How many s, p, d and f electrons does the arsenic atom have?

The arsenic atom has 33 electrons and a fixed nucleus, with H = Σᵢ(−½∇ᵢ² − 33/rᵢ) + W (continuum, nonrelativistic, atomic units), where W sums 1/rᵢⱼ over 528 pairs. Let n count the electrons with orbital angular momentum l. Bound ⟨n⟩ in an exact ground state, of energy E.

Bounds are rounded outwards (lower ones down, upper ones up). The gap and percentages come from the printed numbers.

The Hartree–Fock determinant [Ar] 3d¹⁰ 4s² 4p³ ⁴S° gives E ≤ −2234.2. So for any number t, a lower bound L on H + tn gives, in the ground state, t⟨n⟩ ≥ L − E ≥ L + 2234.2. Smearing the 33 electrons to Gaussians of width s lowers their repulsion, and their difference from a screening charge (charges q shaped like exp(−r²/a²)) has a positive Coulomb energy. Dropping that square gives Onsager's inequality W ≥ Σᵢu(rᵢ) − D, with u(r) = maxₛ[Σq erf(r/√(a² + s²))/r − 1/(√(2π)s)] and D = ΣΣqq′/√(π(a² + a′²)). That leaves independent electrons, whose lowest levels we add up. At t = 0, (q, a) = (1.9, 0.048), (6.8, 0.15), (16.8, 0.49), (7.2, 1.5) gives D ≤ 947.27 (the unrounded sum of self-energies near 30.0, 123, 230, 13.8 and cross terms near 92.6, 73.2, 10.3, 252, 36.6, 86.5). At a few radii, with one term for each Gaussian and the smeared electron's self-energy last, adding the terms as rounded:

r | best s | u(r) | screened charge 33 − ru
0.03 | 0.034 | 34 + 49 + 39 + 5 − 12 = 115 | 29.6
0.1 | 0.056 | 18.0 + 42.4 + 37.9 + 5.4 − 7.1 = 96.6 | 23.3
0.3 | 0.12 | 6.3 + 22.1 + 33.6 + 5.3 − 3.3 = 64.0 | 13.8
1 | 0.37 | 1.90 + 6.80 + 16.44 + 4.61 − 1.08 = 28.67 | 4.3
3 | 1.3 | 0.63 + 2.26 + 5.59 + 2.32 − 0.31 = 10.49 | 1.5

Lower bounds on the filled levels of −½∇² − 33/r + u are 1s² −433.87, 2s² −55.94, 2p⁶ −50.76, 3s² −7.76, 3p⁶ −5.89, 3d¹⁰ −2.45, 4s² −0.84, 4p³ −0.46, so E ≥ −1362.60 − 947.27 ≥ −2309.9. That gap, 75.7 or 3.4% of the upper bound's size, gets divided by t, so t can't be small, while a large t distorts the atom.

The term tn shifts every level of one l by t, so t > 0 bounds the count from below and t < 0 from above. Each time the screening is refitted and the levels are refilled. An l that the determinant leaves empty is only lowered. The table has the best t tried from a round series, and, if that gives information, a smaller and a larger one.

l | t | L | count
s | 30 | −2173.2 | ≥ 2.0
s | 70 | −2035.0 | ≥ 2.8
s | 150 | −1875.0 | ≥ 2.3
s | −7 | −2394.5 | ≤ 22.9
s | −15 | −2542.3 | ≤ 20.6
s | −30 | −2909.1 | ≤ 22.5
p | 20 | −2143.3 | ≥ 4.5
p | 50 | −1963.3 | ≥ 5.4
p | 100 | −1882.6 | ≥ 3.5
p | −7 | −2445.5 | ≤ 30.2
p | −15 | −2655.7 | ≤ 28.1
p | −30 | −3088.1 | ≤ 28.5
d | 1000 | −2258.6 | ≥ −0.1 (no information)
d | −20 | −2696.1 | ≤ 23.1
d | −50 | −3386.1 | ≤ 23.1
d | −100 | −4777.5 | ≤ 25.5
f | −5 | −2331.6 | ≤ 19.5
f | −10 | −2388.8 | ≤ 15.5
f | −20 | −2576.2 | ≤ 17.1

With the s levels raised by 70, (q, a) = (1.9, 0.051), (5.1, 0.14), (15.4, 0.45), (10, 1.5) gives D ≤ 836.99 and, per electron, the lower bounds 1s² −372.45, 2p⁶ −56.91, 3p⁶ −8.64, 3d¹⁰ −5.25, 4p⁶ −1.06, 4d³ −0.31, so H + tn ≥ −1197.99 − 836.99 ≥ −2035.0. Compared with t = 0, the filling has 3 more in 4p and 3 more in 4d, with 2 fewer in 2s, 2 fewer in 3s and 2 fewer in 4s. Hence the s count is ≥ (−2035.0 + 2234.2)/70 ≥ 2.8.

With the p levels raised by 50, (q, a) = (2, 0.049), (7.1, 0.16), (11.8, 0.44), (11.9, 1.6) gives D ≤ 849.19 and, per electron, the lower bounds 1s² −438.71, 2s² −60.14, 3s² −11.03, 3d¹⁰ −5.71, 2p⁶ −5.06, 4s² −1.80, 4d⁹ −0.36, so H + tn ≥ −1114.06 − 849.19 ≥ −1963.3. Compared with t = 0, the filling has 9 more in 4d, with 6 fewer in 3p and 3 fewer in 4p. Hence the p count is ≥ (−1963.3 + 2234.2)/50 ≥ 5.4.

With the d levels lowered by 50, (q, a) = (2.1, 0.051), (7.7, 0.17), (9.9, 0.45), (12, 1.6) gives D ≤ 793.06 and, per electron, the lower bounds 1s² −441.81, 2s² −62.61, 3d¹⁰ −57.62, 2p⁶ −57.60, 4d¹⁰ −51.15, 5d³ −50.28, so H + tn ≥ −2592.98 − 793.06 ≥ −3386.1. Compared with t = 0, the filling has 10 more in 4d and 3 more in 5d, with 2 fewer in 3s, 6 fewer in 3p, 2 fewer in 4s and 3 fewer in 4p. Hence the d count is ≤ (−3386.1 + 2234.2)/(−50) ≤ 23.1.

Taking the best rows, and that each count lies between 0 and 33:

l | determinant | certified
s | 2 + 2 + 2 + 2 | 2.8 to 20.6
p | 6 + 6 + 3 | 5.4 to 28.1
d | 10 | 0.0 to 23.1
f | 0 | 0.0 to 15.5

The lower bounds account for 8.2 of the 33 electrons, or 25%. The table shows a positive mean count for s and p, and leaves that open for d and f.